The spin of five strongly repelling electrons on an eight-dot piece of the square lattice

The dots, with one orbital each, lie on a square grid:

 1   2
 3   4   5   6
         7   8

The nine nearest-neighbour bonds are 1–2, 3–4–5–6, 7–8, 1–3, 2–4, 5–7 and 6–8. The Hamiltonian is H = −t Σ hᵢⱼ + U Σ nᵢ↑nᵢ↓, where hᵢⱼ = Σσ (c†ᵢσ cⱼσ + h.c.) hops along a bond. Here t = 1, so energies are in units of t.

This finite Hubbard model holds five electrons, and E(S) is its lowest energy with total spin S. Which spin does the ground state have at large U, and from which U on can that be proved?

Each U that suffices for the proof is rounded up, as are bounds marked ≤. Ratios come from the printed numbers.

The one-electron levels are ±2.3429, ±1.8136, ±0.4707 and 0 (twice). The fully polarized state fills the lowest five, for an energy of −4.6272 at any U. Let T be the hopping, P project on states with no doubly occupied dot, and Q = 1 − P. At U = ∞ only PTP is left.

S | multiplets in P | in Q | lowest of T | lowest of PTP
1/2 | 280 | 728 | −8.7837 | −5.0257
3/2 | 224 | 280 | −6.9701 | −5.0772
5/2 | 56 | 0 | −4.6272 | −4.6272

The quartet wins at U = ∞, and since that state feels no repulsion, its energy E* ≈ −5.0772 is an upper bound at every U. For another spin, let γ be the height of PTP above E*, and κ the depth of T below E*, so that Q(H − E*)Q ≥ U − κ. With B = QTP, the Schur complement shows that this spin lies above E* once U > κ + ‖B(PTP − E*)⁻¹B†‖, and more crudely once U > κ + ‖B‖²/γ. For S = 1/2 the crude value is about 3.7065 + 18.26/0.0515. Keeping all of QHQ gives the exact U at which the spin passes E*. Each value is rounded up and verified (0.7 s in all), and covers every larger U. S = 5/2 has no states in Q, and stays above E*.

S | κ | γ | ‖B‖² | U that suffices: crude | with the resolvent | with all of QHQ
1/2 | 3.7065 | 0.0515 | 18.26 | 359 | 202 | 196

So the ground state is a quartet for every U ≥ 196. The crude test asks for 1.83 times that, and the resolvent for 1.03 times. The quartet's own energy is lower at finite U, and an upper bound found at one U holds for all smaller U. Using it in place of E* extends the proof a step at a time.

from U | E(3/2) ≤ | first other spin to reach it | proved down to U
196 | −5.1011 | 1/2 | 134
134 | −5.1121 | 1/2 | 117
117 | −5.1171 | 1/2 | 110

Together these prove S = 3/2 for all U ≥ 110, and one more step would gain under 3%. Uncertified values of E(S) − E*, for the spins that depend on U, are:

U | S = 1/2 | S = 3/2
5 | −1.528 | −0.696
10 | −0.865 | −0.407
20 | −0.434 | −0.220
50 | −0.148 | −0.092
100 | −0.049 | −0.047
200 | 0.001 | −0.024
500 | 0.031 | −0.009

Other electron numbers N < 8 go the same way. Near ties at U = ∞ are left undecided.

N | E* | other S | κ | γ | ‖B‖² | U with the resolvent | with all of QHQ
2 | −4.1945 (S = 0) | 1 | −0.0380 | 0.0380 | 0.00 | 0 | 0
3 | −5.2135 (S = 1/2) | 3/2 | −0.5863 | 0.5863 | 0.00 | 0 | 0
4 | −5.8475 (S = 0) | 1 | 1.1226 | 0.7479 | 10.93 | 9.33 | 5.34
4 | the same | 2 | −1.2203 | 1.2203 | 0.00 | 0 | 0
6 | −4.157 (S = 0, 1, 2 or 3, within 0.01) | – | – | – | – | – | –
7 | −2.343 (S = 1/2, 3/2, 5/2 or 7/2, within 0.01) | – | – | – | – | – | –